NH₃⁹⁺ as a centred triangle: a lower bound from the local energy, built term by term

An electron moves around these fixed nuclei, with positions (x, y, z) in bohr:
  1: charge 7 at (0, 0, 0)
  2: charge 1 at (0.2, 0, 0)
  3: charge 1 at (−0.1, 0.173, 0)
  4: charge 1 at (−0.1, −0.173, 0)
E is the ground-state energy. In atomic units, without the constant repulsion between the nuclei, H = −∇²/2 + V, where V is the sum over the nuclei of −(charge)/(distance from the nucleus). Write Δ for ∇².
A variational calculation with many Gaussians gives E ≈ −37.645 (computed). The task is to prove a lower bound without a basis set.

Terms that are alike share a coefficient, and are written as sums:
  Σ is over all the nuclei
  Σ_A is over nucleus 1
  Σ_B is over nuclei 2, 3 and 4
  Σ_K is over the pairs (1, 2), (1, 3) and (1, 4), 0.20 apart
Inside a sum, a is the electron's distance from the first nucleus and b from the second. So |∇a| = 1 and Δa = 2/a, and c = ∇a·∇b is the cosine of the angle between the directions to the two nuclei. Also r² = x² + y² + z².

The local energy of φ = exp(−S) is
  W = Hφ/φ = V + ΔS/2 − |∇S|²/2.
For any state ψ, integration by parts gives ⟨ψ|H − W|ψ⟩ = ∫|∇ψ − ψ∇φ/φ|²/2 ≥ 0, so E ≥ inf W (Barta's inequality). Here S must be finite inside the region. It may have cusps, but no kink across a surface, which would add a delta function to W. W is concave in the coefficients of S, so optimizing them is a convex problem with one constraint for each configuration, and only a few constraints are active. Adding a multiple of f to S changes W at the rate Δf/2 − ∇S·∇f. It can raise the best bound by at most its coefficient times the sum of these rates, weighted by the active constraints' Lagrange multipliers. Limits are for ε → 0⁺. Where W diverges, the constraint is that its leading coefficient is not negative, and the rates are those of that coefficient. The rates use the printed coefficients. Multipliers and optimized values are only computed. The multipliers add up to 1, apart from those where W diverges, and negligible ones are left out. “Proved” means that W ≥ the bound was verified for all configurations by interval arithmetic on boxes, with 1/r as a coordinate far away, and with each pole bounded through its coefficient. Proved bounds are rounded down, and the gaps and their percentages come from the bounds and E as printed.

Start with S = α Σ_A(a) + β Σ_B(a), a product of orbitals on all the nuclei. W's poles at the nuclei must not be negative, so α ≥ 7 and β ≥ 1. But far away all the ∇a are parallel, so |∇S|² tends to at least 100, and the best bound is only −50. S needs each cusp only near its own nucleus.

Each new term comes from a scan of simple ones, with additive constants sized from the variational calculation. Every candidate in turn is added, with all the coefficients roughly optimized, and one is picked by how close its bound comes to the computed E, with a penalty for a long formula. The other candidates shown are sampled afterwards, favouring those that gain, but leaving out any that beat it or nearly tie. Pairs of the candidates shown are tried too, though some may be skipped. A pair is kept only if it looks clearly better than those tried that include the term picked and have no tiny coefficient. The search also tries dropping a term that it added earlier, or changing any additive constant in it. These tries are reported only when they are adopted.

Round 1. About 120 candidates are tried for a term γf, including these:
  f = Σ_K(ln(a² + b²)), Δf = Σ_K(12/(a² + b²) − 4a²/(a² + b²)² − 4b²/(a² + b²)² − 8abc/(a² + b²)²).
  f = ln(0.03 Σ_A(exp(−6a)) + Σ_B(exp(−6a))).
  f = z²/(0.03 + r²)², Δf = 2/(0.03 + r²)² − 28z²/(0.03 + r²)³ + 24r²z²/(0.03 + r²)⁴.
  f = ln(10 Σ_A(exp(−6a)) + Σ_B(exp(−6a))).
With all the coefficients optimized again:
  f | best γ | bound
  Σ_K(ln(a² + b²)) | no gain (meaning under about 1% of what is left to gain)
  ln(0.03 Σ_A(exp(−6a)) + Σ_B(exp(−6a))) | −0.19 | −39.3
  z²/(0.03 + r²)² | no gain
  ln(10 Σ_A(exp(−6a)) + Σ_B(exp(−6a))) | −0.54 | −38.1
Keep ln(10 Σ_A(exp(−6a)) + Σ_B(exp(−6a))), so that S = α Σ_A(a) + β Σ_B(a) + γ ln(10 Σ_A(exp(−6a)) + Σ_B(exp(−6a))).
With γ = −0.53, β = 0.3 and α = 4.09, E ≥ −38.13 is proved, which leaves a gap of 0.49 to the computed E.
At the optimum, the active constraints are:
  (1) (−0.175, 0.047, 0), 0.15 from nucleus 3: multiplier 1
  (2) (ε, 0, 0), on nucleus 1: εW → α − 5.5γ − 7 (to three digits), multiplier 2

Round 2. About 100 candidates are tried for a term δf, including these:
  f = Σ_K(a/(0.5 + b)), Δf = Σ_K(2/(a(0.5 + b)) − 2a/(b(0.5 + b)²) − 2c/(0.5 + b)² + 2a/(0.5 + b)³).
  f = ln(Σ(a)), for which, with m for the sum, ∇m = Σ((1)∇a), Δm = Σ(2/a) and Δf = Δm/m − |∇m|²/m².
  f = Σ_K(b/(0.5 + a)), Δf = Σ_K(2/(b(0.5 + a)) − 2b/(a(0.5 + a)²) − 2c/(0.5 + a)² + 2b/(0.5 + a)³).
  f = z²/√(0.1 + r²), Δf = −7z²/((0.1 + r²)√(0.1 + r²)) + 3r²z²/((0.1 + r²)²√(0.1 + r²)) + 2/√(0.1 + r²).
With all the coefficients optimized again:
  f | rates at (1), (2) | weighted sum | best δ | bound
  Σ_K(a/(0.5 + b)) | −10.5, 4.29 | −1.9 | −0.15 | −37.81
  ln(Σ(a)) | −6.6, 1.7 | −3.2 | −0.10 | −37.78
  Σ_K(b/(0.5 + a)) | 1.8, −2.4 | −3 | −0.15 | −37.76
  z²/√(0.1 + r²) | 2.7, 0 | 2.7 | 0.016 | −38.07
Keep Σ_K(b/(0.5 + a)), so that S = α Σ_A(a) + β Σ_B(a) + γ ln(10 Σ_A(exp(−6a)) + Σ_B(exp(−6a))) + δ Σ_K(b/(0.5 + a)).
With δ = −0.15, γ = −0.483, β = 0.57 and α = 4.04, E ≥ −37.765 is proved, which leaves a gap of 0.12.
At the optimum, the active constraints are:
  (1) (−0.19, 0.09, 0), 0.12 from nucleus 3: multiplier 0.46
  (2) (−0.001, 0, 0.083), 0.083 from nucleus 1: multiplier 0.43
  (3) (−0.15, 0.25, 0), 0.092 from nucleus 3: multiplier 0.06
  (4) (−1.36, 0, 0), 1.3 from nuclei 3 and 4: multiplier 0.05

Round 3. About 90 candidates are tried for a term ηf, including these:
  f = Σ_K(1/(0.03 + ab)), Δf = Σ_K(−2a/(b(0.03 + ab)²) − 2b/(a(0.03 + ab)²) − 2c/(0.03 + ab)² + 2a²/(0.03 + ab)³ + 2b²/(0.03 + ab)³ + 4abc/(0.03 + ab)³).
  f = Σ_K((a − b)³), Δf = Σ_K(−6a²/b + 30a + 6b²/a − 30b − 12ac + 12bc).
  f = Σ_K(ln(a + b)), Δf = Σ_K(2/(a(a + b)) + 2/(b(a + b)) − 2(1 + c)/(a + b)²).
  f = Σ_K(1/(a + b)), Δf = Σ_K(−2/(a(a + b)²) − 2/(b(a + b)²) + 4(1 + c)/(a + b)³).
  f = Σ_K(a/(a + b)), Δf = Σ_K(2/(a(a + b)) − 2(2 + c)/(a + b)² − 2a/(b(a + b)²) + 4a(1 + c)/(a + b)³).
  f = 1/Σ(1/(0.1 + a)), for which, with m for the sum, ∇m = Σ((−1/(0.1 + a)²)∇a), Δm = Σ(2/(0.1 + a)³ − 2/(a(0.1 + a)²)) and Δf = 2|∇m|²/m³ − Δm/m².
  f = Σ_K(ln(a² + b²)).
With all the coefficients optimized again:
  f | rates at (1), (2), (3), (4) | weighted sum | best η | bound
  Σ_K(1/(0.03 + ab)) | 800, −180, 880, 21 | 340 | 0.00011 | −37.738
  Σ_K((a − b)³) | 0.22, −1.0, −0.99, 0.015 | −0.39 | −0.054 | −37.751
  Σ_K(ln(a + b)) | −40, 19, −54, −18 | −14 | −0.0057 | −37.713
  Σ_K(1/(a + b)) | 140, 93, 140, 6.9 | 110 | 0.00055 | −37.709
  Σ_K(a/(a + b)) | −14, 8.2, −4.7, −0.017 | −3.2 | −0.0059 | −37.749
  1/Σ(1/(0.1 + a)) | −0.24, 0.22, −0.21, −2.0 | −0.13 | −0.38 | −37.729
  Σ_K(ln(a² + b²)) | −72, 58, −100, −36 | −16 | −0.0020 | −37.745
Keep Σ_K(1/(a + b)), so that S = α Σ_A(a) + β Σ_B(a) + γ ln(10 Σ_A(exp(−6a)) + Σ_B(exp(−6a))) + δ Σ_K(b/(0.5 + a)) + η Σ_K(1/(a + b)).
With η = 0.00055, δ = −0.143, γ = −0.49, β = 0.56 and α = 4.021, E ≥ −37.712 is proved, which leaves a gap of 0.067.
At the optimum, the active constraints are:
  (1) (−0.2, 0.08, 0), 0.14 from nucleus 3: multiplier 0.71
  (2) (−0.03, 0.05, 0), 0.058 from nucleus 1: multiplier 0.17
  (3) (0, 0, 0.06), 0.060 from nucleus 1: multiplier 0.08
  (4) (−1.14, 0, 0), 1.1 from nuclei 1, 3 and 4: multiplier 0.04

Round 4. About 60 candidates are tried for a term ζf, including these:
  f = Σ_B(ln(0.1 + a²)), Δf = Σ_B(6/(0.1 + a²) − 4a²/(0.1 + a²)²).
  f = z²/√(0.01 + r²), Δf = −7z²/((0.01 + r²)√(0.01 + r²)) + 3r²z²/((0.01 + r²)²√(0.01 + r²)) + 2/√(0.01 + r²).
  f = 1/Σ(1/(0.1 + a)).
  f = Σ_A(ln(0.01 + a²)), Δf = Σ_A(6/(0.01 + a²) − 4a²/(0.01 + a²)²).
  f = ln(Σ(1/(0.05 + a²))), for which, with m for the sum, ∇m = Σ((−2a/(0.05 + a²)²)∇a), Δm = Σ(8a²/(0.05 + a²)³ − 6/(0.05 + a²)²) and Δf = Δm/m − |∇m|²/m².
  f = z²/(0.1 + r²)², Δf = 2/(0.1 + r²)² − 28z²/(0.1 + r²)³ + 24r²z²/(0.1 + r²)⁴.
With all the coefficients optimized again:
  f | rates at (1), (2), (3), (4) | weighted sum | best ζ | bound
  Σ_B(ln(0.1 + a²)) | −5.6, 40, 32, −39 | 3.8 | 0.0074 | −37.693
  z²/√(0.01 + r²) | 4.2, 8.6, −4.9, 0.87 | 4.1 | 0.0067 | −37.687
  1/Σ(1/(0.1 + a)) | −0.40, 1.2, 0.99, −1.9 | −0.077 | −0.13 | −37.704
  Σ_A(ln(0.01 + a²)) | −34.5, 126, 118, −14.1 | 5.8 | 0.0013 | −37.705
  ln(Σ(1/(0.05 + a²))) | 3.5, −24, −16, 14 | −2.3 | −0.0087 | −37.691
  z²/(0.1 + r²)² | 47, 94, −26, 0.51 | 47 | 0.00049 | −37.689
Keep z²/√(0.01 + r²), so that S = α Σ_A(a) + β Σ_B(a) + γ ln(10 Σ_A(exp(−6a)) + Σ_B(exp(−6a))) + δ Σ_K(b/(0.5 + a)) + η Σ_K(1/(a + b)) + ζz²/√(0.01 + r²).
With ζ = 0.0067, η = 0.0008, δ = −0.1367, γ = −0.492, β = 0.5503 and α = 4.0296, E ≥ −37.689 is proved, which leaves a gap of 0.044.

In all, S = 4.0296 Σ_A(a) + 0.5503 Σ_B(a) − 0.492 ln(10 Σ_A(exp(−6a)) + Σ_B(exp(−6a))) − 0.1367 Σ_K(b/(0.5 + a)) + 0.0008 Σ_K(1/(a + b)) + 0.0067z²/√(0.01 + r²)
gives E ≥ −37.689. The gap is 0.12% of the binding energy, −E.